Where are the electrons of Bi⁹⁺?

The bismuth ion Bi⁹⁺ has 74 electrons and a fixed nucleus, with H = Σᵢ(−½∇ᵢ² − 83/rᵢ) + W (continuum, nonrelativistic, atomic units), where W sums 1/rᵢⱼ over 2701 pairs. Let n count the electrons within R of the nucleus. Bound ⟨n⟩ in an exact ground state, of energy E, for R = 0.024, 0.084, 0.23, 0.7 and 1.5 bohr.

Bounds are rounded outwards (lower ones down, upper ones up). The gap and percentages come from the printed numbers.

The Hartree–Fock determinant [Xe] 4f¹⁴ 5d⁶ ⁵D gives E ≤ −20073. So for any number t, a lower bound L on H + tn gives, in the ground state, t⟨n⟩ ≥ L − E ≥ L + 20073. Smearing the 74 electrons to Gaussians of width s lowers their repulsion, and their difference from a screening charge (charges q shaped like exp(−r²/a²)) has a positive Coulomb energy. Dropping that square gives Onsager's inequality W ≥ Σᵢu(rᵢ) − D, with u(r) = maxₛ[Σq erf(r/√(a² + s²))/r − 1/(√(2π)s)] and D = ΣΣqq′/√(π(a² + a′²)). That leaves independent electrons, whose lowest levels we add up. At t = 0, (q, a) = (3.6, 0.025), (14.3, 0.092), (32.4, 0.28), (23.4, 0.72) gives D ≤ 7503.50 (the unrounded sum of self-energies near 207, 887, 1496, 303 and cross terms near 609, 468, 132, 1774, 520, 1107). At a few radii, with one term for each Gaussian and the smeared electron's self-energy last, adding the terms as rounded:

r | best s | u(r) | screened charge 83 − ru
0.01 | 0.013 | 138 + 173 + 130 + 37 − 31 = 447 | 78.5
0.03 | 0.018 | 100 + 166 + 130 + 37 − 22 = 411 | 70.7
0.1 | 0.037 | 35.9 + 121.0 + 124.2 + 36.4 − 10.8 = 306.7 | 52.3
0.3 | 0.087 | 12.0 + 47.6 + 92.0 + 34.4 − 4.6 = 181.4 | 28.6
1 | 0.32 | 3.60 + 14.30 + 32.37 + 21.70 − 1.25 = 70.72 | 12.3
3 | 1.2 | 1.20 + 4.76 + 10.79 + 7.78 − 0.33 = 24.20 | 10.4

Lower bounds on the filled levels of −½∇² − 83/r + u are 1s² −3011.77, 2s² −518.80, 2p⁶ −501.90, 3s² −130.46, 3p⁶ −122.00, 3d¹⁰ −105.75, 4s² −34.61, 4p⁶ −30.78, 4d¹⁰ −23.55, 4f¹⁴ −13.64, 5s² −10.58, 5p⁶ −9.17, 5d⁶ −6.71, so E ≥ −12919.76 − 7503.50 ≥ −20424. That gap, 351 or 1.7% of the upper bound's size, gets divided by t, so t can't be small, while a large t distorts the atom.

The term tn is a barrier of radius R for t > 0, which bounds the count from below, and a well for t < 0, which bounds it from above. The screening is refitted each time. The table has the best t tried from a round series, and, if that gives information, a smaller and a larger one.

R | t | L | count
0.024 | 700 | −19103 | ≥ 1.3
0.024 | 1500 | −17759 | ≥ 1.5
0.024 | 3000 | −15818 | ≥ 1.4
0.024 | −700 | −21888 | ≤ 2.6
0.024 | −1500 | −23772 | ≤ 2.5
0.024 | −3000 | −28186 | ≤ 2.8
0.084 | 150 | −18985 | ≥ 7.2
0.084 | 300 | −17700 | ≥ 7.9
0.084 | 700 | −15265 | ≥ 6.8
0.084 | −150 | −22031 | ≤ 13.1
0.084 | −300 | −23843 | ≤ 12.6
0.084 | −700 | −29816 | ≤ 14.0
0.23 | 50 | −19056 | ≥ 20.3
0.23 | 100 | −17817 | ≥ 22.5
0.23 | 200 | −15976 | ≥ 20.4
0.23 | −50 | −21938 | ≤ 37.3
0.23 | −100 | −23667 | ≤ 36.0
0.23 | −200 | −27749 | ≤ 38.4
0.7 | 20 | −19277 | ≥ 39.8
0.7 | 50 | −17911 | ≥ 43.2
0.7 | 100 | −16349 | ≥ 37.2
0.7 | −50 | −23782 | ≤ 74.2 (no information)
0.7 | −100 | −27405 | ≤ 73.4
0.7 | −200 | −34754 | ≤ 73.5
1.5 | 15 | −19422 | ≥ 43.4
1.5 | 30 | −18562 | ≥ 50.3
1.5 | 70 | −16776 | ≥ 47.1
1.5 | −700 | −72214 | ≤ 74.5 (no information)

For the barrier of height 300 and radius 0.084, (q, a) = (3.3, 0.025), (14.7, 0.11), (33.9, 0.3), (21.8, 0.78) gives D ≤ 6954.03 and, per electron, the lower bounds 1s² −2752.72, 2s² −378.99, 2p⁶ −324.58, 3s² −107.56, 3p⁶ −97.50, 3d¹⁰ −96.38, 4s² −30.01, 4p⁶ −26.39, 4d¹⁰ −21.68, 4f¹⁴ −16.18, 5s² −9.69, 5p⁶ −8.39, 5d⁶ −6.49, so H + tn ≥ −10745.16 − 6954.03 ≥ −17700. Hence ⟨n⟩ ≥ (−17700 + 20073)/300 ≥ 7.9. Keeping the screening of t = 0 would give only 7.7.

For the well of depth 300 and radius 0.084, (q, a) = (2.9, 0.022), (16.2, 0.075), (29.1, 0.26), (25.5, 0.65) gives D ≤ 8292.62 and, per electron, the lower bounds 1s² −3261.73, 2p⁶ −715.86, 2s² −700.90, 3s² −141.99, 3d¹⁰ −141.87, 3p⁶ −132.35, 4s² −36.03, 4p⁶ −32.09, 4d¹⁰ −29.63, 4f¹⁴ −10.76, 5s² −10.60, 5p⁶ −9.18, 5d⁶ −7.49, so H + tn ≥ −15549.96 − 8292.62 ≥ −23843. Hence ⟨n⟩ ≤ (−23843 + 20073)/(−300) ≤ 12.6. Keeping the screening of t = 0 would give only 12.8.

Taking the best rows, and that the count lies between 0 and 74:

R | subshells with ⟨r⟩ < R | determinant's count | certified count | enclosed charge 83 − ⟨n⟩
0.024 | 1s | 2.0 | 1.5 to 2.5 | 80.5 to 81.5
0.084 | 1s 2s 2p | 10.0 | 7.9 to 12.6 | 70.4 to 75.1
0.23 | 1s 2s 2p 3s 3p 3d | 28.2 | 22.5 to 36.0 | 47.0 to 60.5
0.7 | 1s 2s 2p 3s 3p 3d 4s 4p 4d 4f | 60.1 | 43.2 to 73.4 | 9.6 to 39.8
1.5 | 1s 2s 2p 3s 3p 3d 4s 4p 4d 4f 5s 5p 5d | 72.9 | 50.3 to 74.0 | 9.0 to 32.7

The intervals span 50%, 47%, 48%, 50% and 33% of the determinant's counts. On average at most 23.7 electrons lie beyond 1.5 bohr.